Temple and Schur bounds for Cu₃Fe as a three-armed star

Site 1 is Fe³⁺ (s = 5/2); sites 2, 3, 4 are Cu²⁺ (s = 1/2). H = Σ J Sᵢ·Sⱼ over 3 bonds (model values, cm⁻¹):
J = 80 on 1–2, 1–4
J = 60 on 1–3
Bound E(S), the lowest energy of total spin S, and find the ground state's spin.

Bounds are rounded outwards (lower ones down, upper ones up), and the squared elements w and the terms of Schur's sum are rounded up. Errors and differences come from the printed numbers.

With S(…) summing spins, H is H₀ = 80 S₁·S(2,3,4) plus V = −20 S₁·S₃. If S(2,4) and S(2,3,4) have spins a and b, H₀ has Kambe's levels ε = −40 b(b+1) + 40 S(S+1) − 350. Also −20 S₁·S₃ ≥ −20×(5/2)×(1/2) = −25.

By Weyl, a sector's nth level is at least its nth ε − 25; ρ is this bound for n = 2. Its first Kambe state has ⟨H⟩ = η ≥ E, where each bond of V adds J × projection factors × the dot product of the groups it joins. V's squared elements w to other states follow from 6j symbols, and only nonzero ones are listed. Temple gives E ≥ η − Σw/(ρ − η) if η < ρ. The Schur complement gives E ≥ L if L < ρ and Σ w/(ε − 25 − L) ≤ η − L.

S = 2, 3 multiplets: (a, b) = (1, 3/2) at ε = −260, (0, 1/2) at −140, (1, 1/2) at −140.
  η = −260 − 20×(1/3)×(−13/4) = −715/3, between −238.334 and −238.333, and ρ = −165.
  To (1, 1/2) at −140: w = 20²×14/9 < 622.3
  Temple: E ≥ −238.334 − 622.3/73.333 ≥ −246.82.
  Schur: L = −246.02 works, as 622.3/81.02 ≤ 7.681 ≤ 7.686.

S = 1, 1 multiplet: (a, b) = (1, 3/2) at ε = −420.
  η = −420 − 20×(1/3)×(−21/4) = −385, which is E.

Diagonalization certifies −245.001 ≤ E(2) ≤ −244.999. Errors from that upper end, relative to η − E ≈ −238.333 + 244.999 = 6.666, with Schur and Ritz keeping the lowest Kambe states exactly:
  Weyl: ≥ −285 (600%)
  Temple: ≥ −246.82 (27%)
  1 state: ≥ −246.02 (15%), ≤ −238.333 (100%)

For other spins Weyl gives E(3) ≥ −45 from (1, 3/2), E(4) ≥ 275 from (1, 3/2). So S = 1 is lowest, by between −245.001 + 385 = 139.999 and −244.999 + 385 = 140.001 cm⁻¹.